An angle-dependent inverse-square term in two dimensions

(a) In polar coordinates in two dimensions, let K = −∇² + 4r² + V(θ)/r² with V = 1 − (1/20) cos θ − (1/10) cos 2θ (ħ²/2m = 1). Decide whether K is bounded below, and if so enclose its lowest energy E₀.
(b) As in (a), with V = 1 − (1/10) cos θ − (1/10) cos 2θ.

Bounds are rounded outwards (lower ones down, upper ones up). Gaps and percentages come from the rounded numbers as printed.

(a) Let Λ be the lowest level of the angular operator H = −d²/dθ² + V. The radial problem has Λ/r², so by Hardy's inequality K is bounded below if Λ > 0, and not if Λ < 0. The ground state of H has no node, so work among states even in θ. With c = cos θ ∈ [−1, 1], V = −c²/5 − c/20 + 11/10.

For real W(θ), integrating ‖ψ′ + Wψ‖² by parts gives H = A†A + U, with A = d/dθ + W and U = V + W′ − W². As A†A ≥ 0, Λ ≥ inf U, and a number lies under U if the difference can be written with no negative term. With W = (bc + a) sin θ, U = b²c⁴ + 2abc³ + (a² − b² + 2b − 1/5)c² + (−2ab + a − 1/20)c − a² − b + 11/10, and inf U is largest near a = 0.0539 and b = 0.0985. For W = (c/10 + 4/75) sin θ,
  W′ = c²/5 + 4c/75 − 1/10 and W² = −c⁴/100 − 4c³/375 + 161c²/22500 + 4c/375 + 16/5625
  U = c⁴/100 + 4c³/375 − 161c²/22500 − 11c/1500 + 5609/5625
  U − 993/1000 = (1/100)(c² + 8c/15 − 3/5)² + (1/500)(c − 7/30)² + 67/150000 ≥ 0
so Λ ≥ 993/1000 = 0.993.

Take ψ = 1 + c/16 + c²/16, so that ψ′ = (−c/8 − 1/16) sin θ. Averaging over the normalized measure, ⟨cⁿ⁺²⟩/⟨cⁿ⟩ = (n + 1)/(n + 2) and odd moments vanish, so ⟨c²⟩ = 1/2, ⟨c⁴⟩ = 3/8 and ⟨c⁶⟩ = 5/16. Then
  norm = ⟨c⁴/256 + c³/128 + 33c²/256 + c/8 + 1⟩ = 3/2048 + 33/512 + 1 = 2183/2048
  kinetic = ⟨−c⁴/64 − c³/64 + 3c²/256 + c/64 + 1/256⟩ = −3/512 + 3/512 + 1/256 = 1/256
  potential = ⟨−c⁶/1280 − 9c⁵/5120 − 7c⁴/320 − 117c³/5120 − 33c²/512 + 7c/80 + 11/10⟩ = −1/4096 − 21/2560 − 33/1024 + 11/10 = 4339/4096
and Λ ≤ (1/256 + 4339/4096)/(2183/2048) = 4355/4366 < 0.99749.

So K is bounded below. Its Friedrichs extension has E₀ = 4(1 + √Λ), which increases with Λ: E₀ ≥ 4(1 + √(993/1000)) = 4 + √9930/25 > 7.98597 and E₀ ≤ 4(1 + √(4355/4366)) < 7.99496.

So 7.98597 ≤ E₀ ≤ 7.99496, a gap of 0.11% of E₀ itself. Numerically (uncertified) E₀ ≈ 7.994806. On the same scale the lower bound misses it by 0.11%, and the upper by 0.0019%.

(b) With c = cos θ ∈ [−1, 1], V = −c²/5 − c/10 + 11/10.

With W = (bc + a) sin θ, U = b²c⁴ + 2abc³ + (a² − b² + 2b − 1/5)c² + (−2ab + a − 1/10)c − a² − b + 11/10, and inf U is largest near a = 0.105 and b = 0.0930. For W = (3c/32 + 17/160) sin θ,
  W′ = 3c²/16 + 17c/160 − 3/32 and W² = −9c⁴/1024 − 51c³/2560 − c²/400 + 51c/2560 + 289/25600
  U = 9c⁴/1024 + 51c³/2560 − c²/100 − 7c/512 + 25471/25600
  U − 79/80 = (c + 1)[(c − 3/5)²(9c/1024 + 101/5120) + (1/512)(c − 4/25)² + 99/320000] ≥ 0
so Λ ≥ 79/80 = 0.9875.

Take ψ = 1 + c/8 + c²/16, so that ψ′ = (−c/8 − 1/8) sin θ. Averaging over the normalized measure, ⟨cⁿ⁺²⟩/⟨cⁿ⟩ = (n + 1)/(n + 2) and odd moments vanish, so ⟨c²⟩ = 1/2, ⟨c⁴⟩ = 3/8 and ⟨c⁶⟩ = 5/16. Then
  norm = ⟨c⁴/256 + c³/64 + 9c²/64 + c/4 + 1⟩ = 3/2048 + 9/128 + 1 = 2195/2048
  kinetic = ⟨−c⁴/64 − c³/32 + c/32 + 1/64⟩ = −3/512 + 1/64 = 5/512
  potential = ⟨−c⁶/1280 − 9c⁵/2560 − 13c⁴/512 − 3c³/64 − 9c²/128 + 7c/40 + 11/10⟩ = −1/4096 − 39/4096 − 9/256 + 11/10 = 2701/2560
and Λ ≤ (5/512 + 2701/2560)/(2195/2048) = 10904/10975 < 0.99354.

So K is bounded below. Its Friedrichs extension has E₀ = 4(1 + √Λ), which increases with Λ: E₀ ≥ 4(1 + √(79/80)) = 4 + √395/5 > 7.97492 and E₀ ≤ 4(1 + √(10904/10975)) < 7.98705.

So 7.97492 ≤ E₀ ≤ 7.98705, a gap of 0.15% of E₀ itself. Numerically (uncertified) E₀ ≈ 7.986754. On the same scale the lower bound misses it by 0.15%, and the upper by 0.0037%.